Order of two Bloch levels at k = (1/2, 1/2, 0) in a rhombohedral lattice with space group R3m

A particle in the infinite continuum has H = −∇² + V, with

V = −0.1 C₁ − 0.05 C₂
C₁ = cos(x + z) + cos(y − z) + cos(x − y − z)
C₂ = sin(x − 2z) − sin(y + 2z) − sin(x − y + 2z)

The coordinates are the phases bᵢ·r of the conventional cell's reciprocal basis, so ∇² = ∂x² + ∂x∂y + ∂y² + 0.75∂z², with energies in units of ħ²b₁²/2m. Reciprocal vectors G = (h, j, l) have integer entries with j + l − h divisible by 3, and |G|² = h² + hj + j² + 0.75l².

At Bloch vector k = (1/2, 1/2, 0), sector A is even under (x, y, z) → (−y, −x, z). Sector B is odd under (−y, −x, z). Bound their lowest levels, E_A and E_B, and Δ = E_B − E_A.

Bounds and percentage ranges are rounded outwards (lower limits down, upper ones up). Percentages and bounds on Δ come from the printed numbers.

Term by term V ≥ −(0.1×3 + 0.05×3) = −0.45, and subdividing the cell proves V ≥ v = −0.39.

Sector A has symmetrized waves of kinetic energy 0.75, 1, 1, …, of which 14 are needed.

function | kinetic energy t | mean square
f₁ = cos(x/2 + y/2) | 0.75 | 1/2
f₂ = cos(x/2 − y/2 + z) | 1 | 1/2
f₃ = sin(x/2 − y/2 + z) | 1 | 1/2
f₄ = cos(3x/2 − 3y/2) | 2.25 | 1/2
f₅ = cos(3x/2 − y/2 − z) + cos(x/2 − 3y/2 − z) | 2.5 | 1
f₆ = sin(3x/2 − y/2 − z) + sin(x/2 − 3y/2 − z) | 2.5 | 1
f₇ = cos(x/2 − y/2 − 2z) | 3.25 | 1/2
f₈ = sin(x/2 − y/2 − 2z) | 3.25 | 1/2
f₉ = cos(3x/2 + y/2 + z) + cos(x/2 + 3y/2 − z) | 4 | 1
f₁₀ = cos(3x/2 − y/2 + 2z) + cos(x/2 − 3y/2 + 2z) | 4.75 | 1
f₁₁ = sin(3x/2 − y/2 + 2z) + sin(x/2 − 3y/2 + 2z) | 4.75 | 1
f₁₂ = sin(3x/2 + y/2 − 2z) − sin(x/2 + 3y/2 + 2z) | 6.25 | 1
f₁₃ = cos(x/2 + y/2) sin 3z | 7.5 | 1/4
f₁₄ = sin(3x/2 − 3y/2 + 3z) | 9 | 1/2

C₁f₁ = f₂ + (1/2) f₅ + (1/2) f₉
C₂f₁ = f₈ − (1/2) f₁₁ + (1/2) f₁₂
Vf₁ = −0.1 f₂ − 0.05 f₅ − 0.05 f₈ − 0.05 f₉ + 0.025 f₁₁ − 0.025 f₁₂
C₁f₂ = f₁ + (1/2) f₄ + (1/2) f₇ + (1/2) f₁₀
C₂f₂ = −(1/2) f₃ + (1/2) f₆ − f₁₃ − (1/2) f₁₄
Vf₂ = −0.1 f₁ + 0.025 f₃ − 0.05 f₄ − 0.025 f₆ − 0.05 f₇ − 0.05 f₁₀ + 0.05 f₁₃ + 0.025 f₁₄

So f₁ has energy θ = 0.75, and squared couplings (after normalization) w₂ = 0.1² = 0.01, w₅ = 0.05²×2 = 0.005, w₈ = 0.05² = 0.0025, w₉ = 0.05²×2 = 0.005, w₁₁ = 0.025²×2 = 0.00125 and w₁₂ = 0.025²×2 = 0.00125. Orthogonal to f₁ and f₂, H ≥ t + v ≥ 1 − 0.39 = 0.61. So E = 0.607 is a lower bound if the Schur complement of H − E on f₁ and f₂ is nonnegative. Each other function lowers that by at most the product of its couplings over t + v − E, which leaves 1/2 × [[a, b], [b, c]], with
a = 0.143 − 0.005/1.503 − 0.0025/2.253 − 0.005/3.003 − 0.00125/3.753 − 0.00125/5.253 ≥ 0.1363
c = 0.393 − 0.000625/0.003 − 0.0025/1.253 − 0.00125/1.503 − 0.0025/2.253 − 0.005/3.753 − 0.00125/6.503 − 0.000625/8.003 ≥ 0.1791
b = −0.1
As a > 0 and ac ≥ b², E_A ≥ 0.607. From above, f₁ + u f₂ has energy (0.75 − 0.2 u + u²)/(1 + u²), and u = 0.35 gives E_A ≤ 0.715.

Sector B starts at t = 0.75, 2.5, 2.5, …, of which twelve are needed.

function | t | mean square
g₁ = sin(x/2 + y/2) | 0.75 | 1/2
g₂ = sin(3x/2 − y/2 − z) − sin(x/2 − 3y/2 − z) | 2.5 | 1
g₃ = cos(3x/2 + y/2 + z) − cos(x/2 + 3y/2 − z) | 4 | 1
g₄ = sin(3x/2 + y/2 + z) + sin(x/2 + 3y/2 − z) | 4 | 1
g₅ = cos(3x/2 − y/2 + 2z) − cos(x/2 − 3y/2 + 2z) | 4.75 | 1
g₆ = sin(5x/2 − y/2) − sin(x/2 − 5y/2) | 5.25 | 1
g₇ = cos(5x/2 − 3y/2 + z) − cos(3x/2 − 5y/2 + z) | 5.5 | 1
g₈ = cos(3x/2 + y/2 − 2z) − cos(x/2 + 3y/2 + 2z) | 6.25 | 1
g₉ = sin(3x/2 + y/2 − 2z) + sin(x/2 + 3y/2 + 2z) | 6.25 | 1
g₁₀ = sin(x/2 + y/2) sin 3z | 7.5 | 1/4
g₁₁ = sin(5x/2 − 3y/2 − 2z) − sin(3x/2 − 5y/2 − 2z) | 7.75 | 1
g₁₂ = cos(5x/2 − y/2 − 3z) − cos(x/2 − 5y/2 − 3z) | 12 | 1

C₁g₁ = (1/2) g₂ + (1/2) g₄
C₂g₁ = (1/2) g₅ − (1/2) g₈
Vg₁ = −0.05 g₂ − 0.05 g₄ − 0.025 g₅ + 0.025 g₈
C₁g₂ = g₁ + (1/2) g₆ + (1/2) g₉ + (1/2) g₁₁
C₂g₂ = (1/2) g₃ + (1/2) g₇ − g₁₀ − (1/2) g₁₂
Vg₂ = −0.1 g₁ − 0.025 g₃ − 0.05 g₆ − 0.025 g₇ − 0.05 g₉ + 0.05 g₁₀ − 0.05 g₁₁ + 0.025 g₁₂

Here θ = 0.75, and w₂ = 0.05²×2 = 0.005, w₄ = 0.05²×2 = 0.005, w₅ = 0.025²×2 = 0.00125 and w₈ = 0.025²×2 = 0.00125. Keeping g₁ and g₂, with E = 0.7448 below 2.5 − 0.39:
a = 0.0052 − 0.005/2.8652 − 0.00125/3.6152 − 0.00125/5.1152 ≥ 0.00286
c = 3.5104 − 0.00125/2.8652 − 0.005/4.1152 − 0.00125/4.3652 − 0.005/5.1152 − 0.00125/6.3652 − 0.005/6.6152 − 0.00125/10.8652 ≥ 3.50641
b = −0.1
As a > 0 and ac ≥ b², E_B ≥ 0.7448. From above, g₁ + u g₂ has energy (0.75 − 0.2 u + 5 u²)/(1 + 2 u²), and u = 0.029 gives E_B ≤ 0.7472.

So far 0.0298 ≤ Δ ≤ 0.1402, which already puts A lower. Now let P project on a sector's n functions of least kinetic energy, listed above or not. Ritz's upper bound ignores the rest. Schur's lower bound keeps the couplings to them, but lowers V to −0.39 among them. Aronszajn's lowers W = V + 0.39 ≥ 0 to WP(PWP)⁻¹PW, and also bounds the second level, which Temple's inequality needs.

sector | n | Ritz (upper) | Schur | Aronszajn | Temple | (upper − best lower)/splitting | time
A | 1 | 0.75 | 0.55 | 0.57 | no bound | 493% | 4 ms
A | 3 | 0.7147 | 0.7075 | 0.7077 | 0.6579 | 19% | 4 ms
A | 7 | 0.7118 | 0.7081 | 0.7082 | 0.6730 | 9.9% | 4 ms
A | 17 | 0.70884 | 0.70856 | 0.70857 | 0.70349 | 0.74% | 5 ms
A | 38 | 0.70858570 | 0.70858509 | 0.70858509 | 0.70856110 | 0.0017% | 8 ms
B | 1 | 0.7500 | 0.7440 | 0.7440 | 0.7408 | 16% | 4 ms
B | 3 | 0.7472 | 0.7448 | 0.7448 | 0.7428 | 6.6% | 4 ms
B | 7 | 0.74531 | 0.74504 | 0.74504 | 0.74456 | 0.74% | 4 ms
B | 16 | 0.7450671 | 0.7450658 | 0.7450658 | 0.7450614 | 0.0036% | 5 ms
B | 36 | 0.74506597 | 0.74506588 | 0.74506588 | 0.74506539 | 0.00025% | 7 ms

Hence 0.03648018 ≤ Δ ≤ 0.03648088, and A is lower. Among all the levels at this k (uncertified), E_A is band 1 and E_B is band 2.

First-order perturbation theory gives Δ = 0, missing the splitting. Second order gives 0.75 − 0.01/0.25 − 0.005/1.75 − 0.0025/2.5 − 0.005/3.25 − 0.00125/4 − 0.00125/5.5 ≈ 0.704064623 for A, which is provably too low, by about 12% of |Δ|. For B it gives 0.75 − 0.005/1.75 − 0.005/3.25 − 0.00125/4 − 0.00125/5.5 ≈ 0.745064623, which is provably too low, by 0.0034% to 0.0037% of |Δ|.

Against E_A ≈ 0.708585, at n = 7 the Ritz value, 0.711792, is 0.003207 too high and the Schur bound, 0.708161, is 0.000424 too low. The omitted part of the state has mean kinetic energy 3.9 and mean potential −0.03 (uncertified), where the bound assumes −0.39. Giving every omitted function the least of their kinetic energies, 3.25, makes the Schur bound 0.706880, which multiplies its error by 4.0. Using the floor −0.45 instead makes the Schur bound 0.708079, which multiplies its error by 1.2.